Ground-state bootstrap of coupled anharmonic modes

On the whole of ℝ³, with ħ = 1, H = 0.125p_x² + 0.5p_y² + 0.5p_z² + V and
  V = x² + 0.5x⁴ − 0.5y² + 0.5y⁴ + 0.5z² + 0.1z⁴ − 0.5xz − 0.1y²z² + 2yz.
Bound the ground energy E₀ on both sides.

Bounds, including derived ones, are rounded outwards (lower ones down, upper ones up). Widths, growth factors and percentages come from the printed numbers.

The ground state is invariant under (x, y, z) → (−x, −y, −z). The partial derivatives of V are
  V_x = 2x³ + 2x − 0.5z
  V_y = 2y³ − 0.2yz² − y + 2z
  V_z = −0.2y²z + 0.4z³ − 0.5x + 2y + z
Stationarity, ⟨[H, O]⟩ = 0, gives
  O = xp_x: ⟨p_x²⟩ = 8⟨x⁴⟩ + 8⟨x²⟩ − 2⟨xz⟩
  O = yp_y: ⟨p_y²⟩ = 2⟨y⁴⟩ − 0.2⟨y²z²⟩ − ⟨y²⟩ + 2⟨yz⟩
  O = zp_z: ⟨p_z²⟩ = −0.2⟨y²z²⟩ + 0.4⟨z⁴⟩ − 0.5⟨xz⟩ + 2⟨yz⟩ + ⟨z²⟩
  O = 4xp_y − yp_x: −2⟨x³y⟩ + 8⟨xy³⟩ − 0.8⟨xyz²⟩ − 6⟨xy⟩ + 8⟨xz⟩ + 0.5⟨yz⟩ = 0
  O = 4xp_z − zp_x: −2⟨x³z⟩ − 0.8⟨xy²z⟩ + 1.6⟨xz³⟩ − 2⟨x²⟩ + 8⟨xy⟩ + 2⟨xz⟩ + 0.5⟨z²⟩ = 0
So E₀ = ⟨ε⟩, with ε = 1.5x⁴ + 1.5y⁴ − 0.3y²z² + 0.3z⁴ + 2x² − xz − y² + 4yz + z².

Every state has ⟨O†O⟩ ≥ 0, and the ground state also has ⟨O†[H, O]⟩ ≥ 0, as O cannot lower its energy. For O = ∂_x + W, with a polynomial W, these are ⟨P⟩ ≥ 0 and ⟨N⟩ ≥ 0, where
  P = 4xV_x + W² − W_x, N = ½V_xx − 2WV_x + 0.125W_x² + 0.5W_y² + 0.5W_z², and likewise in the other variables, with their own ⟨p²⟩ from above as the first term of P.

From below:
  O = ∂_x + 3x + 0.2y − 0.4z: P₁ = 8x⁴ + 17x² + 1.2xy − 4.4xz + 0.04y² − 0.16yz + 0.16z² − 3
  O = ∂_y + 0.2x + 1.3y + 0.9z: P₂ = 2y⁴ − 0.2y²z² + 0.04x² + 0.52xy + 0.36xz + 0.69y² + 4.34yz + 0.81z² − 1.3
  O = ∂_z − 0.4x + 0.9y + 0.9z: P₃ = −0.2y²z² + 0.4z⁴ + 0.16x² − 0.72xy − 1.22xz + 0.81y² + 3.62yz + 1.81z² − 0.9
  ε − 0.125P₁ − 0.5P₂ − 0.5P₃ = 0.5x⁴ + 0.5y⁴ − 0.1y²z² + 0.1z⁴ − 0.225x² − 0.05xy − 0.02xz − 1.755y² + 0.04yz − 0.33z² + 1.475
This equals −0.9 + Σ vᵀGv, where the positive pivots of G's Gaussian elimination show that it is a sum of squares:
  v = (z², y², x², 1), G = [0.1, −0.05, 0, −0.175; −0.05, 0.5, 0, −0.8925; 0, 0, 0.5, −0.1375; −0.175, −0.8925, −0.1375, 2.375], pivots ≈ 0.10, 0.48, 0.50, 0.0090
  v = (z, y, x), G = [0.02, 0.02, −0.01; 0.02, 0.03, −0.025; −0.01, −0.025, 0.05], pivots ≈ 0.020, 0.010, 0.023
Hence E₀ ≥ −0.9.

From above:
  O = ∂_x + 3.65x − 0.007y − 0.045z: N₄ = −14.6x⁴ + 0.028x³y + 0.18x³z − 11.6x² + 0.028xy + 3.83xz − 0.007yz − 0.045z² + 2.6663495
  O = ∂_y − 0.007x + 1.3y + 0.275z: N₅ = 0.028xy³ − 0.0028xyz² − 5.2y⁴ − 1.1y³z + 0.52y²z² + 0.11yz³ − 0.014xy + 0.028xz + 5.6y² − 4.65yz − 1.2z² + 0.382818625
  O = ∂_z − 0.045x + 0.275y + 1.43z: N₆ = −0.018xy²z + 0.036xz³ + 0.11y³z + 0.572y²z² − 0.22yz³ − 1.144z⁴ − 0.045x² + 0.455xy + 1.52xz − 1.2y² − 6.27yz − 2.26z² + 1.560515625
  −ε − 0.16N₄ − 0.4N₅ − 0.33N₆ = 0.836x⁴ − 0.00448x³y − 0.0288x³z − 0.0112xy³ + 0.00594xy²z + 0.00112xyz² − 0.01188xz³ + 0.58y⁴ + 0.4037y³z − 0.09676y²z² + 0.0286yz³ + 0.07752z⁴ − 0.12915x² − 0.14903xy − 0.1256xz − 0.844y² − 0.06978yz + 0.233z² − 1.09471352625
This equals −1.8 + vᵀGv:
  v = (z², yz, y², xz, xy, x², 1), G = [0.07752, 0.0143, −0.13, −0.00594, 0.003, −0.08, 0.1165; 0.0143, 0.16324, 0.20185, −0.00244, −0.02, −0.19, −0.03489; −0.13, 0.20185, 0.58, 0.02297, −0.0056, −0.13, −0.422; −0.00594, −0.00244, 0.02297, 0.16, 0.19, −0.0144, −0.0628; 0.003, −0.02, −0.0056, 0.19, 0.26, −0.00224, −0.074515; −0.08, −0.19, −0.13, −0.0144, −0.00224, 0.836, −0.064575; 0.1165, −0.03489, −0.422, −0.0628, −0.074515, −0.064575, 0.70528647375], pivots ≈ 0.078, 0.16, 0.044, 0.15, 0.028, 0.55, 0.0065
Hence E₀ ≤ 1.8.

Give weight 1 to x, y and z and weight 2 to each momentum. Both conditions, for all O up to a total weight, and stationarity, for products of two such O, form a semidefinite program in the moments. Its least and greatest ⟨H⟩ bound E₀, and its duals are checked exactly. The width between the bounds is relative to the zero-point energy, E₀ − min V ≈ 2.73.

constraints | free moments | lower | upper | width | seconds
⟨V⟩ with position moments only | 21 | −2.2745 | none | — | 0.02
weight 2, without ⟨O†[H, O]⟩ ≥ 0 | 18 | −0.84 | none | — | 0.04
weight 2 (13 operators) | 18 | −0.84 | 1.03 | 0.68 | 0.07
weight 3 (32 operators) | 52 | 0.365 | 0.86 | 0.18 | 0.3
weight 4 (71 operators) | 109 | 0.4532 | 0.502 | 0.018 | 4
weight 5 (140 operators) | 225 | 0.45668 | 0.4637 | 0.0026 | 54

Trial states give E₀ ≤ 0.60 (Hartree product) and E₀ ≤ 0.45681 (24 oscillator states a variable). The bootstrap's upper bound passes the first at weight 4.

With constraints left out at weight 4, each bound's distance from the opposite end of the best interval, [0.45668, 0.45681], grows by the factor in brackets:

restriction | lower | upper
no product of two momenta | 0.437 (×5.5) | 0.58 (×2.7)
no O above weight 2 mixes variables | 0.421 (×9.9) | 0.68 (×4.9)
⟨O†O⟩ only without momenta | 0.15 (×85) | 0.58 (×2.7)
⟨O†O⟩ only to weight 3 | 0.421 (×9.9) | 0.57 (×2.5)
no O of weight 4 acts on y | 0.399 (×16) | 0.83 (×8.2)

The same constraints bound other means. The further columns are uncertified.

mean of | certified at weight 4 | a loose optimum at weight 2, without ⟨O†[H, O]⟩ ≥ 0 | Hartree product state
x² | [0.185, 0.196] | 0.25 | 0.20
y² | [1.30, 1.49] | 2.01 | 1.53
z² | [1.80, 2.10] | 2.88 | 2.16
xz | [0.258, 0.321] | 0.50 | 0.32
yz | [−1.58, −1.32] | −2.16 | −1.58
x⁴ | [0.0943, 0.1035] | 0.063 | 0.10
p_x² | [1.717, 1.754] | 1.52 | 1.77

O = 0.83x − 0.88y + z + 0.04x³ + 0.25x²y has zero mean, ⟨O[H, O]⟩ ≤ 0.9252 and ⟨O²⟩ ≥ 5.7562, so E₁ − E₀ ≤ 0.161 (diagonalization gives 0.072). The variance of x is at least 0.185, so the dipole sum rule makes its polarizability at least 16 × 0.185² ≥ 0.547. A Gaussian with variances 0.14, 0.18 and 0.28, centred at (−0.23, 1.2, −1.4), gives E₀ ≤ 0.637, above the best upper bound by 6.6% of the zero-point energy.